Barta's bound for the Heisenberg model on a decagonal prism

For 20 spins 1/2, H = Σ Sᵢ·Sⱼ over 30 bonds: the path 1–2–…–10, the path 11–12–…–20, 1–10, 1–11, 2–12, 3–13, 4–14, 5–15, 6–16, 7–17, 8–18, 9–19, 10–20, 11–20. Bound the lowest energy E with total Sᶻ = 0, and the step from E to the lowest energy with Sᶻ = 1.

Bounds are rounded outwards (lower ones down, upper ones up) unless marked “about”. Errors and the step's range come from the printed bounds.

Rotating the sublattice {1,3,5,7,9,12,14,16,18,20} by π about z (Marshall) makes every exchange element −1/2, so E ≥ min Hψ/ψ for any ψ > 0 on the 184,756 configurations with 10 spins down. By Lieb–Mattis the ground state has spin (10 − 10)/2 = 0, so E is its energy. If a counts antiparallel bonds, ψ = 1 has Hψ/ψ = 7.5 − a. As a is at most 30 and averages 30×2×10×10/(20×19) = 300/19, −22.5 ≤ E ≤ −8.289.

Take ψ = tᵃ with t = 1.32. Exchanging an antiparallel bond's spins adds −½t^(the change in a) to the diagonal energy. The worst configuration at each a:
a | configurations | down spins of the worst | Hψ/ψ
30 | 2 | {2,4,6,8,10,11,13,15,17,19} | −7.5 − ½(30t⁻⁴) ≥ −12.441
26 | 130 | {2,4,6,8,9,10,11,13,15,17} | −5.5 − ½(t⁴ + 2 + 4t⁻² + 19t⁻⁴) ≥ −12.295
24 | 600 | {1,3,5,7,9,11,13,14,16,18} | −4.5 − ½(2t² + 4 + 6t⁻² + 12t⁻⁴) ≥ −11.941
22 | 4020 | {2,4,6…11,13,15} | −3.5 − ½(3t⁴ + 2 + 4t⁻² + 13t⁻⁴) ≥ −12.343
20 | 14,522 | {1,3,5,7,9,11,13,15,17,19} | −2.5 − ½(20) ≥ −12.500
18 | 38,420 | {3,4,7…12,15,16} | −1.5 − ½(2t⁴ + 16) ≥ −12.536
16 | 56,800 | {2,5…12,14} | −0.5 − ½(4t⁴ + 2t² + 4 + 6t⁻²) ≥ −12.037
14 | 45,290 | {3…12} | 0.5 − ½(6t⁴ + 8) ≥ −12.608
12 | 19,240 | {1…9,11} | 1.5 − ½(6t⁴ + 4t² + 2) ≥ −12.093
10 | 4762 | {1…10} | 2.5 − ½(10t⁴) ≥ −12.680
8 | 880 | {1,2,3,6,7,11,12,13,16,17} | 3.5 − ½(8t⁴) ≥ −8.644
6 | 80 | {1…6,11,12,13,14} | 4.5 − ½(2t⁴ + 4t²) ≥ −2.021
4 | 10 | {1…5,11…15} | 5.5 − ½(4t⁴) ≥ −0.572
So E ≥ −12.680. Raising t worsens the row a = 10, and lowering it a = 30. Numerically, those values of a hold <0.001% and 5.5% of the true state's weight.

For comparison, H is the sum of the stars of 3 bonds around {1,3,5,7,9,12,14,16,18,20}, with the minima −(3 + 2)/4, so E ≥ −10×1.25 = −12.5.

The eigenvector certifies −11.57720 ≤ E ≤ −11.57719. Barta's and Rayleigh's bounds, each optimized, with parameters counted after symmetry and errors relative to that upper end:
  tᵃ (1 parameter, 0.4 s): −12.501 (8.0%) and −11.016 (4.8%)
  a factor per bond (2 parameters, 0.3 s): −12.501 (8.0%) and −11.016 (4.8%)
  + pairs at distance 2 (4 parameters, 0.5 s): −12.455 (7.6%) and −11.257 (2.8%)
  + all pairs (10 parameters, 0.8 s): −12.088 (4.4%) and −11.445 (1.1%)
Rayleigh's best t is about 1.439, and at its unrounded value Barta's bound is about −18.9.

With 9 spins down, such functions give [−11.581, −10.982]. So by them alone the singlet–triplet gap lies between −11.581 + 11.445 = −0.136 and −10.982 + 12.088 = 1.106, which doesn't even show its sign. That sector's eigenvector certifies [−11.04909, −11.04908], and the two eigenvectors narrow the difference to [0.5281, 0.52812].